Thermal magnetization of the spin-½ transverse-field Ising ferromagnet on the diamond lattice with two types of bond at T = 6

The infinite diamond lattice has sites A and B in each cell (x,y,z). With a bare letter meaning cell 0, the bonds of type 1 are the translates of A–B, A–B(−1,0,0) and A–B(0,−1,0); those of type 2 are the translates of A–B(0,0,−1). Each site has Pauli matrices X, Y, Z, and H is the sum of −XᵢXⱼ over bonds of type 1, −(1/4) XᵢXⱼ over bonds of type 2 and −3 Zᵢ over sites. Bound ⟨Z₁⟩, where spin 1 is on A, in any equilibrium state at temperature T = 6 that has all of H's symmetries.

Bounds are rounded outwards (lower ones down, upper ones up), unless marked "about". Gaps come from the printed numbers.

In equilibrium no local operator a can lower the free energy, which gives the energy–entropy balance ⟨a†[H,a]⟩/T ≥ ⟨a†a⟩ ln(⟨a†a⟩/⟨aa†⟩). The right side is convex, and so at least its tangent (1 + t)⟨a†a⟩ − c⟨aa†⟩ whenever c ≥ eᵗ.

Number the nearby sites 2 = B, 3 = B(−1,0,0), 4 = B(0,−1,0), 5 = B(0,0,−1), 6 = A(1,0,0), 7 = A(0,1,0), 8 = A(0,0,1). Then [H, X₁] = −6iY₁ and [H, Z₁] = 2iY₁X₂ + 2iY₁X₃ + 2iY₁X₄ + (1/2)iY₁X₅, and so on. Symmetry, with complex conjugation, reduces the averages needed below to m₁ = ⟨Z₁⟩, m₂ = ⟨X₁X₂⟩, m₃ = ⟨Y₁Y₂⟩, m₄ = ⟨Z₁Z₂⟩, m₅ = ⟨X₁X₅⟩, m₆ = ⟨X₂X₃⟩, m₇ = ⟨X₂X₅⟩, m₈ = ⟨Z₁X₂X₃⟩ and m₉ = ⟨Z₁X₂X₅⟩. Each inequality is scaled to whole numbers.

For a lower bound:
a = X₁X₂ + Y₁Y₂ + Z₁Z₂ has ⟨a†a⟩ = 3 − 2m₂ − 2m₃ − 2m₄, ⟨aa†⟩ = 3 − 2m₂ − 2m₃ − 2m₄ and ⟨a†[H,a]⟩ = 16m₂ + 2m₅ − 16m₆ − 2m₇, and with t = 0, c = 1 gives 8m₂ + m₅ − 8m₆ − m₇ ≥ 0.
a = X₂ + iY₂ + X₁ + iY₁ has ⟨a†a⟩ = 4 − 4m₁ + 2m₂ + 2m₃, ⟨aa†⟩ = 4 + 4m₁ + 2m₂ + 2m₃ and ⟨a†[H,a]⟩ = −24 + 28m₁ − 12m₃ − 4m₄ + m₅ + 8m₈ + m₉, and with t = −1/2, c = 5/8 gives −42 + 110m₁ + 3m₂ − 21m₃ − 8m₄ + 2m₅ + 16m₈ + 2m₉ ≥ 0.
a = Z₂ + iX₁Y₂ − iY₁X₂ − Z₁ has ⟨a†a⟩ = 4 + 4m₂ + 4m₃ − 4m₄, ⟨aa†⟩ = 4 − 4m₂ − 4m₃ − 4m₄ and ⟨a†[H,a]⟩ = 8 + 24m₂ + 8m₃ − 8m₄ + 2m₅ + 16m₆ + 2m₇, and with t = 1, c = 11/4 gives 13 − 45m₂ − 53m₃ − 13m₄ + m₅ + 8m₆ + m₇ ≥ 0.
a = X₂ + iY₂ − X₁ − iY₁ has ⟨a†a⟩ = 4 − 4m₁ − 2m₂ − 2m₃, ⟨aa†⟩ = 4 + 4m₁ − 2m₂ − 2m₃ and ⟨a†[H,a]⟩ = −24 + 20m₁ + 24m₂ + 12m₃ + 4m₄ + m₅ − 8m₈ − m₉, and with t = −1, c = 3/8 gives −30 + 58m₁ + 39m₂ + 15m₃ + 8m₄ + 2m₅ − 16m₈ − 2m₉ ≥ 0.
Stationarity, ⟨[H, X₁Y₂]⟩ = 0, gives 4m₁ − 12m₂ + 12m₃ + 8m₈ + m₉ = 0.
Added with weights 5, 2, 5, 9, 14, these make −289 + 798m₁ + 4m₂ − 4m₃ − 9m₄ + 32m₅ ≥ 0. As no m exceeds 1 in size, m₁ ≥ 40/133, about 0.301.

For an upper bound:
a = X₂ − iY₂ has ⟨a†a⟩ = 2 + 2m₁, ⟨aa†⟩ = 2 − 2m₁ and ⟨a†[H,a]⟩ = 12 + 12m₁ + 6m₂ + (1/2)m₅, and with t = 3/2, c = 9/2 gives 72 − 144m₁ + 12m₂ + m₅ ≥ 0.
As no m exceeds 1 in size, m₁ ≤ 85/144, about 0.590.

Imposing this for every a on k connected sites, at 12 equally spaced t up to ±1.375, with stationarity and positive density matrices on k + 1 sites, is a semidefinite program. Gaps are relative to the last interval's midpoint, 0.445.
k | shapes of k sites | unknown averages | m₁ ≥ | m₁ ≤ | gap | time
1 | 1 | 7 | 0.257 | 0.560 | 68% | 0.07 s
2 | 2 | 25 | 0.397 | 0.479 | 18% | 0.2 s
3 | 2 | 220 | 0.416 | 0.473 | 13% | 3 s

At k = 3, the range is [−0.970, 0.970] without the balance inequalities, [0.416, 0.934] with only the negative t, [0.298, 0.473] with only the positive t, and [0.410, 0.474] with four t up to ±1.125. Leaving out stationarity gives [0.403, 0.476]. At other temperatures, with the t spaced to suit, it is [0.122, 0.126] at T = 24, [0.234, 0.250] at T = 12, [0.611, 0.763] at T = 3 and [0.733, 0.945] at T = 3/2.